Two qubits with YY coupling, and two modes with longitudinal and bond coupling

With Pauli matrices X, Y, Z and untruncated oscillators a and b, in units of a's quantum,
H = 0.5(Z₁ + Z₂) + 0.5Y₁Y₂ + a†a + b†b + 0.3(Z₁ + Z₂)(a + a†) + 0.3Y₁Y₂(b + b†).
Bound the ground energy E from below, by sums of squares and by constraints on the ground state's moments.

Bounds are rounded outwards (lower ones down, upper ones up). Gaps and percentages come from the printed numbers, unless stated otherwise.

H is real and commutes with Z₁Z₂ and the relabelling (2 → 1, 1 → 2). A Ritz state with up to 8 quanta gives E ≤ −1.46868707, which is S ≈ 0.351 below the uncoupled level at −1.118. Dropping the squares A†A with A = 0.3(Z₁ + Z₂) + a and A†A with A = 0.3Y₁Y₂ + b leaves −0.27 + 0.5(Z₁ + Z₂) + 0.5Y₁Y₂ − 0.18Z₁Z₂, so E ≥ −1.5681, a gap of 0.28 S.

Any other squares A†A may be dropped too, if what remains acts on the qubits alone. Letting A combine a, a†, b, b† and qubit operators of the same symmetry gives −1.4786, closing 90% of that gap. Further terms in A, the best pair first, with the runners-up in brackets:
X₁X₂a and X₁X₂a†: −1.4728, 96% closed (in their place, the pair with Y₁Y₂a would reach about −1.4728 and that with X₁X₂b −1.4728).
X₁X₂b and X₁X₂b†: −1.4719, 97% closed (in their place, the pair with Y₁Y₂b would reach about −1.4719 and that with (Z₁a + Z₂a) −1.4728).

Pruned and rounded, such a certificate is H = R + Σ Qᵢⱼvᵢ†vⱼ, with Q positive semidefinite and given by its lower triangle:
v = (Z₁ + Z₂, i(X₁Y₂ + Y₁X₂), Y₁Y₂, a, a†, b, b†),
Q = [0.105; −0.062, 0.136; −0.075, 0.25, 0.495; 0.286, −0.035, 0.065, 0.99; 0.014, −0.035, −0.065, 0, 0.01; 0.019, 0.048, 0.212, 0.013, 0, 0.982; −0.019, 0.048, 0.088, 0, −0.013, 0, 0.018].
Expanding reproduces H's terms with oscillators, here up to adjoints and relabelling:
Z₁a: 0.286 + 0.014 = 0.3
Y₁Y₂b: 0.212 + 0.088 = 0.3
a†a: 0.99 + 0.01 = 1
b†b: 0.982 + 0.018 = 1
Z₁b: 0.019 − 0.019 = 0
iX₁Y₂a: 0.035 − 0.035 = 0
Y₁Y₂a: 0.065 − 0.065 = 0
iX₁Y₂b: −0.048 + 0.048 = 0
b†a: 0.013 − 0.013 = 0
What remains is R = −1.005 + 0.248X₁X₂ + 0.252Y₁Y₂ − 0.482Z₁Z₂, whose lowest eigenvalue gives E ≥ −1.491. This short version closes 78% of the first gap.

Allowing every A that is linear in the oscillators is the same as minimizing ⟨H⟩ over moments of degree 2 with all ⟨A†A⟩ ≥ 0, and gives −1.468734. An eigenstate also has ⟨[H, O]⟩ = 0, which that optimum violates. Of the most violated cases, these four gain most, with shares from unrounded bounds:
[H, X₁X₂a] = 0.3i(X₁Y₂ + Y₁X₂) − X₁X₂a + i(X₁Y₂a + Y₁X₂a) + 0.6i(X₁Y₂a² + X₁Y₂a†a + Y₁X₂a² + Y₁X₂a†a) has the mean −0.0013. Imposed alone, it closes under 1% of what is left.
[H, Y₁Y₂a] = −0.3i(X₁Y₂ + Y₁X₂) − i(X₁Y₂a + Y₁X₂a) − Y₁Y₂a − 0.6i(X₁Y₂a² + X₁Y₂a†a + Y₁X₂a² + Y₁X₂a†a) has the mean 0.0013. Imposed alone, it closes under 1% of what is left.
[H, iX₁Y₂a] = 0.3(X₁X₂ − Y₁Y₂) + Z₁a + X₁X₂a − Y₁Y₂a − iX₁Y₂a + 0.6(Z₁ab + Z₁b†a) + 0.6(X₁X₂a² + X₁X₂a†a − Y₁Y₂a² − Y₁Y₂a†a) has the mean 0.0014. Imposed alone, it closes under 1% of what is left.
[H, Z₁b] = 0.3iX₁Y₂ − Z₁b + iX₁Y₂b + 0.6i(X₁Y₂b² + X₁Y₂b†b) has the mean −3.9e-4. Imposed alone, it closes under 1% of what is left.
A ground state has ⟨O†[H, O]⟩ ≥ 0 as well, since O cannot lower its energy. The cases that limit the fourth moments are
O = a²: ⟨0.6(Z₁a†²a + Z₂a†²a) + 2a†²a²⟩ ≤ 0.
O = ab: ⟨0.3(Z₁a†b†b + Z₂a†b†b) + 0.3Y₁Y₂a†b†a + 2a†b†ab⟩ ≤ 0.
O = b²: ⟨0.6Y₁Y₂b†²b + 2b†²b²⟩ ≤ 0.

In the table O runs over the products whose commutator fits the degree, and ⟨Oᵢ†[H, Oⱼ]⟩ is a positive matrix.
constraints | moments | lower bound | gap/S | time
degree 2: squares | 50 | −1.468734 | 1.3e-4 | 20 ms
and [H, O] | 50 | −1.468725 | 1.1e-4 | 20 ms
and O†[H, O] | 50 | −1.468725 | 1.1e-4 | 50 ms
degree 4: squares alone | 221 | −1.468734 | 1.3e-4 | 0.2 s
and O†[H, O] for O = a², ab, b² | 221 | −1.4686898 | 7.8e-6 | 0.2 s
and [H, O] | 221 | −1.4686889 | 5.2e-6 | 0.2 s
and O†[H, O] | 221 | −1.46868714* | 2.0e-7 | 0.5 s
*Proved, but the solver was too inaccurate to tell whether these constraints give more.
Squares of degree 4 alone gain nothing, as their quartic terms cannot cancel. The solver's residuals are bounded with the ground state's ‖aᵏψ‖ ≤ 0.6ᵏ and ‖bᵏψ‖ ≤ 0.3ᵏ, which follow from taking those powers for O. Maximizing ⟨H⟩ under the last row's constraints gives E ≤ −1.4686870 with no trial state.

With ⟨H⟩ held below the Ritz bound, the sixth row encloses these moments of the equal mixture of ground states:
moment | first row's optimum (uncertified) | proved
⟨Z₁⟩ | −0.925 | [−0.9250, −0.9249]
⟨Y₁Y₂⟩ | −0.338 | [−0.3376, −0.3375]
⟨Z₁a⟩ | −0.536 | [−0.5361, −0.5360]
⟨Y₁Y₂b⟩ | −0.099 | [−0.0987, −0.0986]
⟨a²⟩ | 0.322 | [0.3216, 0.3217]
⟨a†a⟩ | 0.312 | [0.3119, 0.3120]
⟨b†b⟩ | 0.016 | [0.0155, 0.0156]